Combining N-representability conditions on a budget: 7 electrons in 6 orbitals of the radical [CH2]S with its H3–C–S–H5 dihedral at 0°

The radical CH₃S (SMILES [CH2]S), turned about its C–S bond so that the dihedral H3–C–S–H5 is 0° (from 25°). Bond lengths in Å: C–S 1.71; C–H3 1.07. We keep 7 electrons in 6 localized ROHF/cc-pVDZ orbitals of the doublet, and freeze the other 18. Filled in the mean field: 1 = σ(C–S), 2 = σ(C–H3), 3 = p(S). Half filled: 4 = p(C). Empty: 5 = σ*(C–S), 6 = σ*(C–H3).

H = Σ h_pq E_pq + ½ Σ (pq|rs)(E_pq E_rs − δ_qr E_ps), where E_pq = a_p†a_q + b_p†b_q, and a and b annihilate up and down electrons. Our bounds are for this finite model, defined by these rounded integrals, with h_pq = h_qp, (pq|rs) = (qp|rs) = (rs|pq) and all others zero. Repulsion integrals under 10 were replaced by their mean field. All energies are in millihartree.
h11 = −3401, h22 = −3118, h33 = −2440, h44 = −2617, h55 = −2472, h66 = −2193, h12 = −151, h13 = 2, h14 = 17, h15 = −236, h16 = −44, h23 = 5, h24 = 18, h25 = −82, h26 = −316, h34 = −222, h45 = −10, h46 = −2, h56 = −35
(11|11) = 655, (11|22) = 385, (11|33) = 415, (11|44) = 433, (11|55) = 545, (11|66) = 390, (22|22) = 706, (22|33) = 255, (22|44) = 450, (22|55) = 387, (22|66) = 643, (33|33) = 440, (33|44) = 309, (33|55) = 389, (33|66) = 252, (44|44) = 499, (44|55) = 422, (44|66) = 441, (55|55) = 513, (55|66) = 391, (66|66) = 641
(12|12) = 14, (13|13) = 36, (14|14) = 24, (15|15) = 123, (16|16) = 17, (24|24) = 40, (25|25) = 21, (26|26) = 151, (34|34) = 49, (35|35) = 21, (45|45) = 24, (46|46) = 25, (56|56) = 21
(11|12) = 19, (11|15) = 42, (11|25) = 30, (11|26) = 86, (11|34) = 33, (11|45) = −10, (11|46) = 12, (22|12) = 14, (22|15) = 104, (22|16) = 29, (22|34) = 75, (22|45) = 14, (22|46) = −12, (33|15) = −50, (33|25) = 19, (33|26) = 36, (33|34) = −42, (44|12) = 13, (44|14) = −17, (44|15) = 95, (44|24) = −18, (44|26) = 95, (44|34) = 74, (44|56) = −15, (55|12) = 13, (55|15) = 48, (55|25) = 19, (55|26) = 90, (55|34) = 24, (55|46) = 10, (66|15) = 108, (66|16) = 21, (66|25) = −10, (66|34) = 73, (66|45) = 11
(12|15) = 12, (12|16) = 11, (12|25) = 14, (12|26) = 13, (12|56) = 12, (13|14) = 16, (13|24) = 11, (13|35) = −16, (13|45) = 17, (14|24) = 15, (14|45) = 20, (15|26) = 41, (15|34) = 55, (16|25) = 10, (16|56) = 16, (23|24) = 11, (24|45) = 10, (24|46) = 24, (25|56) = 16, (26|34) = 23, (26|56) = −11

What is the best lower bound on the energy E of the lowest doublet that we can find, if the conditions that we add to P, Q and G may cost 2000 in all? The variational 2-RDM (two-electron reduced density matrix) lower bound, or bootstrap, is a semidefinite program. Its unknowns are the one- and two-body moments (expectation values), and it minimizes ⟨H⟩ under conditions that the true state meets. The moments that it finds, the minimizer, need not be those of any state. They can be taken real, and averaged over spin rotations. For an open shell, averaging over rotations makes the program smaller but the bound weaker. We start with the sum rules ⟨N⟩ = 7, ⟨E_pq N⟩ = 7⟨E_pq⟩ and ⟨S²⟩ = ¾, and with ⟨O†O⟩ ≥ 0 for every O that removes two electrons (the P condition), adds two (Q) or moves one (G).

For orbital 1, say, n1 = E11, m1 = 2 − n1, q1 = n1 − 1, S1 is its spin, and z1, s1 and d1 project on zero, single and double occupation. A configuration lists the number of electrons in each orbital. The upper bound comes from a trial state, here the lowest doublet eigenvector, at −12375.865. Its main configurations, with their weights rounded down, are 222100 97.6%, 202102 0.68%, 022120 0.50%, 121210 0.44%, 221200 0.20%, 212101 0.17%. Numbers are computed in floating point unless they are called proved. Proved bounds are rounded outwards. Unproved energies and gains can be off by 1 in their last digit, as we round them so that they add up. Working uses the printed numbers, an expectation value given without working uses the unrounded moments, and a 0 may be a small number rounded.

P, Q and G give −12380.649, which leaves a gap of 4.784. We show a few of the moments, rounded, in units of 10⁻⁴. We mostly pick ones that differ a lot from the trial state's, or that a test below depends on.
moment | meaning | trial state | minimizer
d5 | σ*(C–S) doubly occupied | 56 | 88
m1n6 | holes in σ(C–S) times electrons in σ*(C–H3) | 17 | 52
m2n6 | holes in σ(C–H3) times electrons in σ*(C–H3) | 313 | 395
n5n6 | electrons in σ*(C–S) times electrons in σ*(C–H3) | 15 | 101
S4·S5 | spin correlation of p(C) and σ*(C–S) | −8 | −32
S4·S6 | spin correlation of p(C) and σ*(C–H3) | −9 | 12
E62² | a pair from σ(C–H3) to σ*(C–H3) | −1662 | −1845
Against the trial state, the minimizer changes the terms of H that move no electrons by +4.87. Among the others, it saves most on moving a pair from σ(C–H3) to σ*(C–H3) (−2.77), then an electron from σ(C–S) to σ*(C–S) (−1.83), then an electron from σ(C–H3) to σ*(C–H3) (−1.08).

Erdahl's T1 condition is ⟨O†O + OO†⟩ ≥ 0 for any sum O of products of three annihilators. The three-body terms cancel. T2 is like T1, but for products of a creator followed by two annihilators. The negative eigenvalues of the whole T1 matrix, over spin orbitals, add up to −590 in those units, with most weight on products of the orbitals 246 (21%), 145 (13%), 126 (12%) and 445 (7%). Those of T2 add up to −2869, led by 5†26 (6%), 2†24 (5%), 5†45 (5%) and 5†15 (5%).

To find the numbered tests, we scan thousands of simple inequalities at the minimizer, and pick a few that it breaks, favouring short ones with a large estimated gain.

(1) An odd number of electrons in σ(C–S), σ(C–H3) and σ*(C–H3) leaves a net spin. With Y = m1 + m2 − n6 − 1 and T = S1 + S2 − S6, Y + 2Tz is odd, so its square is at least 1, and averaging over rotations gives 3Y² + 4T² ≥ 3.
⟨Y²⟩ = ⟨1 − m1 − m2 + 3 n6 + 2 z1 + 2 z2 + 2 d6 + 2 m1m2 − 2 m1n6 − 2 m2n6⟩ = 10000 − 194 − 201 + 3(203) + 2(57) + 2(98) + 2(98) + 2(24) − 2(52) − 2(395) = 9874
⟨T²⟩ = ⟨¾ s1 + ¾ s2 + ¾ s6 + 2 S1·S2 − 2 S1·S6 − 2 S2·S6⟩ = ¾(79) + ¾(6) + ¾(7) + 2(−10) − 2(9) − 2(−2) = 35
⟨3Y² + 4T² − 3⟩ = 3(9874) + 4(35) − 30000 = −238, which is impossible. The trial state gives 180.

(2) The spin of σ*(C–S) can't pair fully with σ(C–S) and p(C) at once. They have spin j ≤ 1, and its product with a spin ½ is at least −(j + 1)/2. So S5·(S1 + S4) ≥ −s5.
⟨s5 + S1·S5 + S4·S5⟩ = 39 + (−37) + (−32) = −30, which is impossible. The trial state gives 25.4.

(3) Let T = S2 + S6, the spin of σ(C–H3) and σ*(C–H3), and R = S − T. They must couple to spin ½, so T·S = ½(S² + T² − R²) is 0 if T² = 0, and otherwise has these ranges: T² = ¾, −¼ to ¾; T² = 2, −½ to 1. So T² − T·S ≥ 0.
⟨T·R⟩ = ⟨S1·S2 + S2·S3 + S2·S4 + S2·S5 + S1·S6 + S3·S6 + S4·S6 + S5·S6⟩ = −10 + 6 + 5 + 7 + 9 + 0 + 12 + (−5) = 24
With T·S = T² + T·R, ⟨T² − T·S⟩ = ⟨−T·R⟩ = −24, which is impossible. The trial state gives 23.3. Mixing in 24/47.3 ≈ 51% of the trial state would repair it, so alone it can close at most that much of the gap.

(4) W = 3 S1·S5 + S4·S5 vanishes unless σ*(C–S) has an unpaired electron. If only orbital 1 has one too, W ≥ −9/4, and if only 4 has, W ≥ −¾. If both have, W is 1 in the quartet and −1 ± ½√7 in the doublets. So, rounding down, W ≥ −(19/8) s5.
⟨(19/8) s5 + 3 S1·S5 + S4·S5⟩ = (19/8)(39) + 3(−37) + (−32) ≈ −50, which is impossible. The trial state gives 48.

T2′ extends T2 by letting each of its two squares add its own single annihilators, on any of the same orbitals, to O. Braces limit O to some orbitals. Three sets in braces give the orbitals for each of O's three factors. Doublet or quartet limits O to that spin. We can ask that a few orbitals have a positive reduced density matrix, with only the electron numbers and spins that the other orbitals can complete. Its higher moments are new unknowns, shared with any other condition on those orbitals.
A condition's cost is its number of Lagrange multipliers: one for an equation or inequality, and r(r + 1)/2 for each spin block with r rows, which makes 2034 for P, Q and G. Its least eigenvalue is that of its matrix at the current minimizer, in the moments' units, with a row for each distinct product of operators. Its gain is the rise in the bound when we add it and solve again. A density matrix has a row for each allowed state. Higher moments are chosen to make the least eigenvalue as large as possible, even where kept conditions share them.
These are the candidates, each tried on its own. Some come from the tests. The others are of types drawn at random, with any orbitals picked from many choices for a large estimated gain, at this minimizer or at the one with another candidate added.
condition | cost | least eigenvalue | gain
(a) (3) alone | 1 | – | 0.115
(b) (2) for every choice of orbitals | 60 | – | 0.121
(c) doublet T1 on {6}{1,2,4,5}{2,3,4,6} | 300 | −40 | 1.302
(d) T1 on {6}{1,2,4,5}{2,3,4,6} | 345 | −40 | 1.419
(e) density matrices of {1,2,6}, {1,4,5}, {2,4,6} and {2,5,6} | 416 | −4.6 | 2.542
(f) T2 on {2,4,6} | 423 | −57 | 1.229
(g) T2′ on {1,5}†{4}{1,2,3,4,5,6} | 650 | −38 | 0.917
(h) density matrix of {2,4,5,6} | 846 | −1.6 | 2.587

Do the gains add? We try some pairs.
conditions | cost | sum of their gains | gain together
(a) and (c) | 301 | 1.417 | 1.302
(a) and (d) | 346 | 1.534 | 1.419
(a) and (e) | 417 | 2.657 | 2.542
(b) and (c) | 360 | 1.423 | 1.309
(b) and (h) | 906 | 2.708 | 2.592
(c) and (d) | 645 | 2.721 | 1.419
(c) and (e) | 716 | 3.844 | 2.803
(c) and (f) | 723 | 2.531 | 1.714
(d) and (e) | 761 | 3.961 | 2.823
(d) and (f) | 768 | 2.648 | 1.782
(e) and (f) | 839 | 3.771 | 2.542
(e) and (h) | 1262 | 5.129 | 3.248
Of these pairs, (e) and (h) overlap most, by 1.881. No pair gains much more than its parts.

These are all the combinations that fit the budget and leave no room for another candidate.
conditions | cost | sum of their gains | gain together
(a), (b), (c), (d), (e) and (f) | 1545 | 6.728 | 2.823
(a), (b), (c), (d), (e) and (g) | 1772 | 6.416 | 2.921
(a), (b), (c), (d), (e) and (h) | 1968 | 8.086 | 3.443
(a), (b), (c), (d), (f) and (g) | 1779 | 5.103 | 2.550
(a), (b), (c), (d), (f) and (h) | 1975 | 6.773 | 2.887
(a), (b), (c), (e), (f) and (g) | 1850 | 6.226 | 2.895
(a), (b), (c), (g) and (h) | 1857 | 5.042 | 3.384
(a), (b), (d), (e), (f) and (g) | 1895 | 6.343 | 2.921
(a), (b), (d), (g) and (h) | 1902 | 5.159 | 3.384
(a), (b), (e), (f) and (h) | 1746 | 6.594 | 3.248
(a), (b), (e), (g) and (h) | 1973 | 6.282 | 3.324
(a), (b), (f), (g) and (h) | 1980 | 4.969 | 3.192
(a), (c), (e), (f) and (h) | 1986 | 7.775 | 3.443
We keep (a), (b), (c), (d), (e) and (h). Adding up the separate gains would have made the same choice.

The gap is now 1.341. What is still wrong with the minimizer? The unit is now 10⁻⁵.
moment | meaning | trial state | minimizer
m1q4 | holes in σ(C–S) times excess electrons in p(C) | 458 | 394
m3n6 | holes in p(S) times electrons in σ*(C–H3) | 52 | 238
S2·S3 | spin correlation of σ(C–H3) and p(S) | 0 | 42
E62² | a pair from σ(C–H3) to σ*(C–H3) | −16622 | −17050
E21q4 | an electron from σ(C–S) to σ(C–H3), times excess electrons in p(C) | 48 | 296
Against the trial state, the minimizer changes the terms of H that move no electrons by +2.71. Among the others, it saves most on moving a pair from σ(C–H3) to σ*(C–H3) (−0.65), then an electron from σ(C–S) to σ(C–H3) (−0.61), then an electron from σ(C–S) to σ*(C–S) (−0.42).

The negative eigenvalues of T1 add up to −1294, led by 156 (17%), 256 (12%), 246 (12%) and 145 (11%). Those of T2 add up to −6028, led by 4†15 (7%), 2†15 (5%), 1†15 (4%) and 1†14 (4%).

(5) This tests the amplitude for moving an electron from σ(C–S) to σ(C–H3) with the T2 operators u = E14a4, v = E24a4 and w = E54a4, writing (u,v) for ⟨u†v + vu†⟩.
(u,u) = ⟨½ − ½ q4 − ½ s4 + ½ m1q4⟩ = 50000 − ½(686) − ½(99249) + ½(394) = 229.5
(v,v) = ⟨½ − ½ q4 − ½ s4 + ½ m2q4⟩ = 50000 − ½(686) − ½(99249) + ½(161) = 113
(w,w) = ⟨½ + ½ q4 − ½ s4 − ½ q4n5⟩ = 50000 + ½(686) − ½(99249) − ½(434) = 501.5
(u,v) = ⟨−½ E21q4⟩ = −½(296) = −148
(u,w) = ⟨−½ E51q4⟩ = −½(−511) = 255.5
(v,w) = ⟨−½ E52q4⟩ = −½(61) = −30.5
For O = 2u + 2v − w, (O,O) = 4(229.5) + 4(113) + 501.5 + 8(−148) − 4(255.5) − 4(−30.5) = −212.5, which is impossible. The trial state gives 592.

(6) While p(S) holds one electron, the other orbitals have spin 0 or 1, to make ½ in all. Then S3·S = ½(S² + S3² − (S − S3)²) is ¾ or −¼. So S3·S ≤ ¾ s3.
⟨S3·S⟩ = ⟨¾ s3 + S1·S3 + S2·S3 + S3·S4 + S3·S5 + S3·S6⟩ = ¾(713) + (−6) + 42 + (−32) + 11 + 15 ≈ 565
⟨¾ s3 − S3·S⟩ = ¾(713) − 565 ≈ −30, which is impossible. The trial state gives 1.1.

Leaving out each addition in turn would lose 0.000, 0.000, 0.000, 0.000, 0.556 and 0.620. So T1 on {6}{1,2,4,5}{2,3,4,6}, for one, could now be dropped. For comparison, P, Q and G would leave 1.178 with all of T1 at a cost of 2695, or 0.095 with all of T2′ at a cost of 30201.

For the member of the multiplet with Sz = S, which S₊ annihilates, instead of the average over rotations, P, Q and G alone would cost 5772 and leave an energy gap of 1.595.

For the conditions that we kept, the Lagrange multipliers write H as a constant plus terms with nonnegative expectation values (a sum-of-squares certificate, too long to print). Rounding them and the trial state, checking in exact arithmetic and rounding the result outwards proves −12377.207 ≤ E ≤ −12375.864.
Evaluating the certificate in the trial state shows where the remaining gap is, rounded so as to add up: 0.039 in P, 0.337 in Q, 0.473 in G, 0.071 in doublet T1 on {6}{1,2,4,5}{2,3,4,6}, 0.071 in T1 on {6}{1,2,4,5}{2,3,4,6}, 0.220 in the density matrices of {1,2,6}, {1,4,5}, {2,4,6} and {2,5,6} and 0.130 in the density matrix of {2,4,5,6}. The other conditions have under 0.001 each.